Temple's inequality for a well between two plateaus

(a) A particle on the line has H = −d²/dx² + V with V = 12 tanh⁴x + tanh x (ħ²/2m = 1). E₀ is its lowest energy. Enclose E₀ from the mean and variance of H in simple states, with a proved bound on the next level.
(b) As in (a), with V = 60 tanh⁴x + tanh x.

Bounds are rounded outwards (lower ones down, upper ones up), ρ is rounded down, and energy variances are rounded up. Gaps and percentages come from the rounded numbers as printed.

(a) Put t = tanh x ∈ (−1, 1), so that t′ = 1 − t² and V = 12t⁴ + t, which tends to 11 on the left and 13 on the right.

Let E₁ be the bottom of the rest of the spectrum. The Rosen–Morse potential V₀ = 12t² + t has levels eₙ = 12 − (3 − n)² − (1/4)/(3 − n)² while 3 − n > √2/2, and a continuum from 11. Since
  V − V₀ + 3 = 12t⁴ − 12t² + 3 = 12(t² − 1/2)² ≥ 0
min–max gives E₁ ≥ 127/16 − 3 = 79/16.

If E₁ ≥ ρ, then (H − E₀)(H − ρ) ≥ 0, so a state of mean energy η < ρ and variance σ² gives Temple's bounds η − σ²/(ρ − η) ≤ E₀ ≤ η. Take ρ = 79/16.

For ψ = φ = e^(−x/4) (sech x)^(5/2), (H − 39/16)ψ = (12t⁴ − 35t²/4 − t/4)φ. Averaging over the normalized φ², (n + 5)⟨tⁿ⁺¹⟩ = n⟨tⁿ⁻¹⟩ − (1/2)⟨tⁿ⟩, so ⟨t⟩ = −1/10, ⟨t²⟩ = 7/40, ⟨t³⟩ = −23/560, ⟨t⁴⟩ = 611/8960, ⟨t⁵⟩ = −79/3584, ⟨t⁶⟩ = 2523/71680 and ⟨t⁸⟩ = 3457/163840. Then
  (ψ, (H − 39/16)ψ) = ⟨12t⁴ − 35t²/4 − t/4⟩ = 1833/2240 − 49/32 + 1/40 = −1541/2240
  ‖(H − 39/16)ψ‖² = ⟨144t⁸ − 210t⁶ − 6t⁵ + 1225t⁴/16 + 35t³/8 + t²/16⟩ = 31113/10240 − 7569/1024 + 237/1792 + 21385/4096 − 23/128 + 7/640 = 23833/28672
so η = 39/16 − 1541/2240 = 3919/2240 and σ² = 23833/28672 − (1541/2240)² < 0.358. Thus E₀ ≥ 3919/2240 − 0.358/(79/16 − 3919/2240) > 1.637.

So 1.637 ≤ E₀ ≤ 1.750, a gap of 5.9% of the zero-point energy (1.93). Numerically (uncertified) E₀ ≈ 1.7267. On the same scale the lower bound misses it by 4.6%, and the upper by 1.2%. By Eckart's inequality this state has a squared overlap of at least (ρ − η)/(ρ − E₀) ≥ (7141/2240)/(79/16 − 1.637) ≥ 0.965 with the true one.

(b) Put t = tanh x ∈ (−1, 1), so that t′ = 1 − t² and V = 60t⁴ + t, which tends to 59 on the left and 61 on the right.

The Rosen–Morse potential V₀ = 30t² + 5t/3 has levels eₙ = 30 − (5 − n)² − (25/36)/(5 − n)² while 5 − n > √30/6, and a continuum from 85/3. Since
  V − V₀ + 9/2 = 60t⁴ − 30t² − 2t/3 + 9/2 = 60(t² − 1/4)² + (3/4 − 2t/3) ≥ 0
min–max gives E₁ ≥ 8039/576 − 9/2 = 5447/576.

Take ρ = 28/3.

For ψ = φ = (sech x)^(9/2), (H − 9/2)ψ = (60t⁴ − 99t²/4 + t)φ. Averaging over the normalized φ², (n + 9)⟨tⁿ⁺¹⟩ = n⟨tⁿ⁻¹⟩, so ⟨t⟩ = 0, ⟨t²⟩ = 1/10, ⟨t³⟩ = 0, ⟨t⁴⟩ = 1/40, ⟨t⁵⟩ = 0, ⟨t⁶⟩ = 1/112 and ⟨t⁸⟩ = 1/256. Then
  (ψ, (H − 9/2)ψ) = ⟨60t⁴ − 99t²/4 + t⟩ = 3/2 − 99/40 = −39/40
  ‖(H − 9/2)ψ‖² = ⟨3600t⁸ − 2970t⁶ + 120t⁵ + 9801t⁴/16 − 99t³/2 + t²⟩ = 225/16 − 1485/56 + 9801/640 + 1/10 = 2651/896
so η = 9/2 − 39/40 = 141/40 and σ² = 2651/896 − (39/40)² < 2.01. Thus E₀ ≥ 141/40 − 2.01/(28/3 − 141/40) = 88629/27880 > 3.17.

So 3.17 ≤ E₀ ≤ 3.53, a gap of 10% of the zero-point energy (3.58). Numerically (uncertified) E₀ ≈ 3.460. On the same scale the lower bound misses it by 8.1%, and the upper by 2.0%. By Eckart's inequality this state has a squared overlap of at least (ρ − η)/(ρ − E₀) ≥ (697/120)/(28/3 − 3.17) ≥ 0.942 with the true one.